Two-electron density-matrix bounds for FPN⁻, (8e, 7o)

The model geometry is Cs, with these bond lengths in Å: P–N 1.51; P–F 1.76. Angle: F–P–N 115°. H is the Coulomb Hamiltonian of 8 electrons in the 7 natural orbitals of a ¹A′ CASSCF/cc-pVTZ solution, with 12 inner orbitals (10 a′, 2 a″) kept full. This finite model is defined by its integrals in double precision, and its lower bounds say nothing about the continuum.

Orbitals (Cs labels; main atomic weights):
1 (a′): on N; N 2s 68%, P 3p 13%
2 (a′): σ(P–N); N 2p 64%, P 3p 29%
3 (a′): in-plane π(P–N); N 2p 74%, P 3p 16%
4 (a″): π(P–N); N 2p 51%, P 3p 47%
5 (a″): π*(P–N); N 2p 48%, P 3p 48%
6 (a′): in-plane π*(P–N); P 3p 46%, N 2p 24%, non-valence 21%
7 (a′): σ*(P–N); P 3p 39%, N 2p 22%, non-valence 13%

The determinant Φ with occupations |2222000⟩ lies at −494.6921 hartree. E is H's lowest singlet eigenvalue, in millihartree (mEh) from there, and −E will be called the correlation energy. How closely does each positivity condition bound E, and what does it forbid?

Energy bounds are rounded outwards (lower ones down, upper ones up). The gaps and percentages that follow come from the printed numbers, and are rounded down where marked ≥.

⟨H⟩ is linear in the one- and two-electron density matrices (the moments), so its minimum under conditions that every state obeys is a lower bound, here certified in interval arithmetic. The minimizing moments are called the optimum. With annihilators a, occupations n = a†a and their total N, ⟨B†B⟩ ≥ 0 for any linear combination B of monomials aa (D), a†a† (Q) or a†a (G). For aaa (T1) or a†aa (T2), the three-electron terms cancel in ⟨B†B + BB†⟩ ≥ 0. The moments are spin-invariant, and obey the sum rules ⟨X(N − 8)⟩ = ⟨XS_z⟩ = 0 for X = 1 or a†a. So the 8 electrons form 10 singlet and 18 triplet pairs, and the 6 holes 6 and 9. The 365 distinct moments fill blocks of these sizes.
operators | A′ | A″
D, Q, spin 0 | 18 | 10
D, Q, spin 1 | 11 | 10
G, spin 0 | 29 | 20
G, spin 1 | 29 | 20
T1, spin 1/2 | 60 | 52
T1, spin 3/2 | 15 | 20
T2, spin 1/2 | 185 | 158
T2, spin 3/2 | 75 | 72

H couples Φ by V = 143 mEh to a function with occupations |2220200⟩ that lies Δ = 675 above it, so those two alone reach about Δ/2 − √(V² + Δ²/4) = −29. Full CI (260 ¹A′ functions) gives a state Ψ with the leading weights |2222000⟩ 0.930, |2220200⟩ 0.019, |2211110⟩ 0.016, |2121101⟩ 0.0085, |2202020⟩ 0.0085, |2112011⟩ 0.0073 and occupations 1.993, 1.974, 1.955, 1.932, 0.073, 0.046, 0.027. Ψ proves E ≤ −114.505 and is numerically exact, so a lower bound's gap to that is its own slack. Among cheaper upper bounds, CISD (51 functions) gives −106.4, CISDT (134 functions) gives −107.0 and CISDTQ (222 functions) gives −114.345.

In the ladder, Pauli caps each spin orbital at one electron. An eigenvalue is the least value of a condition's mean square over B with coefficients of norm 1, and the last column has those below −10⁻⁵ of the next two conditions, at each optimum.
conditions | E ≥ | gap | gap over −E | seconds | eigenvalues
D | −3088 | 2973.495 | 2597% | 0.1 | Q −2.8, G −11
D+Pauli | −2255 | 2140.495 | 1869% | 0.1 | Q −1.0, G −5.7
DQ | −677 | 562.495 | 491% | 0.1 | G −1.3, T1 −0.28
DG | −135.8 | 21.295 | 19% | 0.2 | Q −0.057, T1 −0.044
DQG | −120.47 | 5.965 | 5.2% | 0.3 | T1 −0.0040, T2 −0.0060
DQG+T1 | −118.31 | 3.805 | 3.3% | 0.6 | T2 −0.0026
DQG+T2 | −115.122 | 0.617 | 0.54% | 3.0 | –
DQG+T1+T2 | −115.122 | 0.617 | 0.54% | 3.4 | –

D alone lets orbital 1 [on N] hold 3.75 electrons, and Pauli closes 28% of the D gap.

The D+Pauli optimum violates Q, for example on orbitals 1 [on N] and 2 [σ(P–N)]. Take B₁ = a†₁↑a†₁↓ and B₂ = a†₂↑a†₂↓.
rounded mean of | Ψ | D+Pauli
B₁†B₁ = (1−n₁↑)(1−n₁↓) = 1 − n₁↑ − n₁↓ + n₁↑n₁↓ | 0.003 | 0.130
B₂†B₂ = (1−n₂↑)(1−n₂↓) = 1 − n₂↑ − n₂↓ + n₂↑n₂↓ | 0.004 | −0.096
B₁†B₂ = a₁↓a₁↑a†₂↑a†₂↓ = a†₂↑a†₂↓a₁↓a₁↑ | 0.002 | −0.962
The last column's −0.096 for B₂ is already impossible, and the cross term makes it worse. For B = B₁ + B₂, ⟨B†B⟩ = 0.130 − 0.096 − 2×0.962 = −1.890, against 0.011 in Ψ. In all, Q closes 74% of the D+Pauli gap. Imposing this 2×2 block alone gives E ≥ −2151, or 6.6% of the gain from Q. All of Q on these 2 orbitals gives E ≥ −2054, or 13% of that gain.

The DQ optimum violates G, for example on orbitals 2 [σ(P–N)], 3 [in-plane π(P–N)], 4 [π(P–N)], 5 [π*(P–N)], 6 [in-plane π*(P–N)] and 7 [σ*(P–N)]. Take B₁ = a†₅↓a₄↓, B₂ = a†₃↓a₆↓ and B₃ = a†₂↑a₇↑.
rounded mean of | Ψ | DQ
B₁†B₁ = n₄↓(1−n₅↓) = n₄↓ − n₄↓n₅↓ | 0.962 | 0.856
B₂†B₂ = (1−n₃↓)n₆↓ = n₆↓ − n₃↓n₆↓ | 0.021 | 0.139
B₃†B₃ = (1−n₂↑)n₇↑ = n₇↑ − n₂↑n₇↑ | 0.012 | 0.136
B₁†B₂ = a†₄↓a₅↓a†₃↓a₆↓ = −a†₃↓a†₄↓a₆↓a₅↓ | 0.047 | 0.344
B₁†B₃ = a†₄↓a₅↓a†₂↑a₇↑ = −a†₂↑a†₄↓a₇↑a₅↓ | 0.055 | 0.343
B₂†B₃ = a†₆↓a₃↓a†₂↑a₇↑ = −a†₂↑a†₆↓a₇↑a₃↓ | 0.010 | −0.001
For B = B₁ − B₂ − B₃, the last column gives ⟨B†B⟩ = 0.856 + 0.139 + 0.136 − 2×0.344 − 2×0.343 − 2×0.001 = −0.245, against 0.811 in Ψ. In all, G closes 99% of the DQ gap. Imposing this 3×3 block alone gives E ≥ −644, or 5.9% of the gain from G. All of G on these 6 orbitals gives E ≥ −130.03, or 98% of that gain.

The DG optimum violates Q, for example on orbitals 1 [on N], 4 [π(P–N)] and 5 [π*(P–N)]. Take B₁ = a†₅↑a†₅↓, B₂ = a†₄↑a†₄↓ and B₃ = a†₁↑a†₁↓.
rounded mean of | Ψ | DG
B₁†B₁ = (1−n₅↑)(1−n₅↓) = 1 − n₅↑ − n₅↓ + n₅↑n₅↓ | 0.951 | 0.943
B₂†B₂ = (1−n₄↑)(1−n₄↓) = 1 − n₄↑ − n₄↓ + n₄↑n₄↓ | 0.022 | 0.023
B₃†B₃ = (1−n₁↑)(1−n₁↓) = 1 − n₁↑ − n₁↓ + n₁↑n₁↓ | 0.003 | 0.008
B₁†B₂ = a₅↓a₅↑a†₄↑a†₄↓ = a†₄↑a†₄↓a₅↓a₅↑ | −0.140 | −0.162
B₁†B₃ = a₅↓a₅↑a†₁↑a†₁↓ = a†₁↑a†₁↓a₅↓a₅↑ | −0.046 | −0.114
B₂†B₃ = a₄↓a₄↑a†₁↑a†₁↓ = a†₁↑a†₁↓a₄↓a₄↑ | 0.007 | −0.002
For B = B₁ + 3B₂ + 3B₃, the last column gives ⟨B†B⟩ = 0.943 + 9×0.023 + 9×0.008 − 6×0.162 − 6×0.114 − 18×0.002 = −0.470, against 0.186 in Ψ. In all, Q closes 72% of the DG gap. Imposing this 3×3 block alone gives E ≥ −132.22, or 23% of the gain from Q. All of Q on these 3 orbitals gives E ≥ −131.58, or 28% of that gain.

The DQG optimum violates T1, for example on orbitals 2 [σ(P–N)], 3 [in-plane π(P–N)] and 7 [σ*(P–N)]. For B = a₇↑a₃↑a₂↑ (braces are anticommutators), {B†, B} = n₂↑n₃↑n₇↑ + (1−n₂↑)(1−n₃↑)(1−n₇↑) = 1 − n₂↑ − n₃↑ − n₇↑ + n₂↑n₃↑ + n₂↑n₇↑ + n₃↑n₇↑ has the mean 0.0007 in Ψ, but −0.0011 in that optimum. In all, T1 closes 36% of the DQG gap. Imposing this inequality alone gives E ≥ −120.41, or 2.8% of the gain from T1. All of T1 on these 3 orbitals gives E ≥ −120.40, or 3.2% of that gain.

The DQG optimum violates T2, for example on orbitals 3 [in-plane π(P–N)], 5 [π*(P–N)] and 6 [in-plane π*(P–N)]. For B = a†₅↓a₆↑a₃↑, {B†, B} = n₃↑(1−n₅↓)n₆↑ + (1−n₃↑)n₅↓(1−n₆↑) = n₅↓ − n₃↑n₅↓ + n₃↑n₆↑ − n₅↓n₆↑ has the mean 0.0017 in Ψ, but −0.0010 in that optimum. In all, T2 closes 90% of the DQG gap. Imposing this inequality alone gains next to nothing. All of T2 on these 3 orbitals gives E ≥ −120.45, or 0.4% of the gain from T2.

The DQG+T1 optimum violates T2, for example on orbitals 1 [on N], 2 [σ(P–N)] and 6 [in-plane π*(P–N)]. Take B₁ = a†₆↓a₂↑a₁↑ and B₂ = a†₁↓a₆↑a₁↑.
rounded mean of | Ψ | DQG+T1
{B₁†, B₁} = n₁↑n₂↑(1−n₆↓) + (1−n₁↑)(1−n₂↑)n₆↓ = n₆↓ + n₁↑n₂↑ − n₁↑n₆↓ − n₂↑n₆↓ | 0.96479 | 0.96256
{B₂†, B₂} = n₁↑(1−n₁↓)n₆↑ + (1−n₁↑)n₁↓(1−n₆↑) | 0.00014 | −0.00002
{B₁†, B₂} = [n₁↑ + (1−n₁↑)]a†₁↓a†₂↑a₆↓a₆↑ = a†₁↓a†₂↑a₆↓a₆↑ | −0.00457 | −0.00848
The last column's −0.00002 for B₂ is already impossible, and the cross term makes it worse. For B = B₁ + 67B₂, ⟨B†B + BB†⟩ = 0.96256 − 4489×0.00002 − 134×0.00848 = −0.26354, against 0.98087 in Ψ. In all, T2 closes 84% of the DQG+T1 gap. Imposing this 2×2 block alone gives E ≥ −118.29, or 0.6% of the gain from T2. All of T2 on these 3 orbitals gives E ≥ −118.29, or 0.6% of that gain.

The optima's moments, here and above, are uncertified. In this selection, n with no arrow counts both spins, and S is an orbital's spin.
rounded mean of | Ψ | DQG+T1+T2 | DQG+T1 | DQG | DQ
n₁ | 1.993 | 1.993 | 1.993 | 1.991 | 1.989
n₂ | 1.974 | 1.973 | 1.971 | 1.971 | 1.725
n₃ | 1.955 | 1.954 | 1.950 | 1.949 | 1.723
n₄ | 1.932 | 1.931 | 1.928 | 1.924 | 1.722
n₅ | 0.073 | 0.074 | 0.080 | 0.086 | 0.287
n₆ | 0.046 | 0.047 | 0.049 | 0.049 | 0.278
n₇ | 0.027 | 0.027 | 0.029 | 0.030 | 0.276
a†₅↑a†₅↓a₄↓a₄↑ | −0.140 | −0.141 | −0.147 | −0.155 | −0.338
a†₆↑a†₆↓a₃↓a₃↑ | −0.095 | −0.097 | −0.101 | −0.099 | −0.342
a†₇↑a†₇↓a₂↓a₂↑ | −0.063 | −0.063 | −0.066 | −0.071 | −0.340
S₄·S₅ | −0.016 | −0.015 | −0.016 | −0.014 | −0.006
S₃·S₆ | −0.015 | −0.015 | −0.016 | −0.015 | −0.002

So −115.122 ≤ E ≤ −114.505. CISD provably holds at least 106.4/120.47 ≥ 88.3% of the correlation energy by DQG, and 106.4/115.122 ≥ 92.4% by DQG+T1+T2.